Temple's inequality by Wick ordering in two dimensions

(a) A particle in two dimensions has H = −∇² + V with V = x²y²/10 + y⁴/5 − x²y/4 + 4x² + y² (ħ²/2m = 1). E₀ is its lowest energy. Enclose E₀ from the mean and variance of H in a Gaussian.
(b) As in (a), with V = x²y²/10 + y⁴/2 − x²y/4 + 4x² + y².
(c) As in (a), with V = x²y²/10 + y⁴ − x²y/4 + 4x² + y².

Bounds are rounded outwards (lower ones down, upper ones up), and energy variances are rounded up. Gaps and percentages come from the rounded numbers as printed.

(a) The ground state is unchanged by every reversal of coordinates that keeps V; let E₁ be the next such level. With V₀ = 49x²/16 + 25y²/16,
  V − V₀ = (1/5)(y² − 45/32)² + (1/10)(xy − 5x/4)² + 25x²/32 − 405/1024
V₀'s first such excited state is the one that grows as y times its Gaussian, at 7/4 + 5/4 + 5/2 = 11/2, so E₁ ≥ 11/2 − 405/1024 > 51/10 = ρ. If E₁ ≥ ρ, then (H − E₀)(H − ρ) ≥ 0, so a state of mean energy η < ρ and variance σ² gives Temple's bounds η − σ²/(ρ − η) ≤ E₀ ≤ η.

If a Gaussian φ² gives x the variance α, the Wick powers :x²: = x² − α, :x³: = x³ − 3αx and :x⁴: = x⁴ − 6αx² + 3α² are orthogonal, with ⟨(:xⁿ:)²⟩ = n!αⁿ. Mixed powers are their products. In them, the constant term of Hφ/φ is η and the rest gives σ².

Take φ = e^(−x² − 3y²/4), with variances (1/4, 1/3). Then
  Hφ/φ = x²y²/10 + y⁴/5 − x²y/4 − 5y²/4 + 7/2
    = (1/10):x²y²: + (1/5):y⁴: − (1/4):x²y: + (1/30):x²: − (33/40):y²: − (1/16):y: + 379/120
  σ² = (1/10)²(1/36) + (1/5)²(8/27) + (1/4)²(1/24) + (1/30)²(1/8) + (33/40)²(2/9) + (1/16)²(1/3) ≤ 0.168
with 90% of that from :y²:. So η = 379/120 and E₀ ≥ 379/120 − 0.168/(51/10 − 379/120) > 3.0718.

Take φ = e^(−x² − 5y²/8), with variances (1/4, 2/5). Then
  Hφ/φ = x²y²/10 + y⁴/5 − x²y/4 − 9y²/16 + 13/4
    = (1/10):x²y²: + (1/5):y⁴: − (1/4):x²y: + (1/25):x²: − (23/400):y²: − (1/16):y: + 3131/1000
  σ² = (1/10)²(1/25) + (1/5)²(384/625) + (1/4)²(1/20) + (1/25)²(1/8) + (23/400)²(8/25) + (1/16)²(2/5) ≤ 0.031
with 79% of that from :y⁴:. So η = 3131/1000 and E₀ ≥ 3131/1000 − 0.031/(51/10 − 3131/1000) > 3.1152.

So 3.1152 ≤ E₀ ≤ 3.1310, a gap of 0.51% of the zero-point energy. Numerically (uncertified) E₀ ≈ 3.12757. On the same scale the lower bounds 3.0718 and 3.1152 miss it by 1.8% and 0.40%, and the upper bounds 3.1584 and 3.1310 by 0.99% and 0.11%.

(b) With V₀ = 49x²/16 + 9y²/4,
  V − V₀ = (1/2)(y² − 5/4)² + (1/10)(xy − 5x/4)² + 25x²/32 − 25/32
V₀'s first such excited state is the one that grows as y times its Gaussian, at 7/4 + 3/2 + 3 = 25/4, so E₁ ≥ 25/4 − 25/32 > 27/5 = ρ.

Take φ = e^(−x² − 3y²/4), with variances (1/4, 1/3). Then
  Hφ/φ = x²y²/10 + y⁴/2 − x²y/4 − 5y²/4 + 7/2
    = (1/10):x²y²: + (1/2):y⁴: − (1/4):x²y: + (1/30):x²: − (9/40):y²: − (1/16):y: + 391/120
  σ² = (1/10)²(1/36) + (1/2)²(8/27) + (1/4)²(1/24) + (1/30)²(1/8) + (9/40)²(2/9) + (1/16)²(1/3) ≤ 0.0897
with 83% of that from :y⁴:. So η = 391/120 and E₀ ≥ 391/120 − 0.0897/(27/5 − 391/120) > 3.216.

So 3.216 ≤ E₀ ≤ 3.259, a gap of 1.3% of the zero-point energy. Numerically (uncertified) E₀ ≈ 3.2499. On the same scale the lower bound misses it by 1.0%, and the upper by 0.28%.

(c) With V₀ = 25x²/9 + 25y²/9,
  V − V₀ = (y² − 8/9)² + (1/10)(xy − 5x/4)² + 307x²/288 − 64/81
V₀'s first such excited state is the one that grows as y times its Gaussian, at 5/3 + 5/3 + 10/3 = 20/3, so E₁ ≥ 20/3 − 64/81 > 29/5 = ρ.

Take φ = e^(−x² − y²), with variances (1/4, 1/4). Then
  Hφ/φ = x²y²/10 + y⁴ − x²y/4 − 3y² + 4
    = (1/10):x²y²: + :y⁴: − (1/4):x²y: + (1/40):x²: − (59/40):y²: − (1/16):y: + 551/160
  σ² = (1/10)²(1/64) + (3/32) + (1/4)²(1/32) + (1/40)²(1/8) + (59/40)²(1/8) + (1/16)²(1/4) ≤ 0.369
with 74% of that from :y²:. So η = 551/160 and E₀ ≥ 551/160 − 0.369/(29/5 − 551/160) > 3.287.

Take φ = e^(−x² − 5y²/6), with variances (1/4, 3/10). Then
  Hφ/φ = x²y²/10 + y⁴ − x²y/4 − 16y²/9 + 11/3
    = (1/10):x²y²: + :y⁴: − (1/4):x²y: + (3/100):x²: + (17/360):y²: − (1/16):y: + 4093/1200
  σ² = (1/10)²(9/400) + (243/1250) + (1/4)²(3/80) + (3/100)²(1/8) + (17/360)²(9/50) + (1/16)²(3/10) ≤ 0.199
with 98% of that from :y⁴:. So η = 4093/1200 and E₀ ≥ 4093/1200 − 0.199/(29/5 − 4093/1200) > 3.327.

So 3.327 ≤ E₀ ≤ 3.411, a gap of 2.5% of the zero-point energy. Numerically (uncertified) E₀ ≈ 3.3994. On the same scale the lower bounds 3.287 and 3.327 miss it by 3.3% and 2.1%, and the upper bounds 3.444 and 3.411 by 1.3% and 0.34%.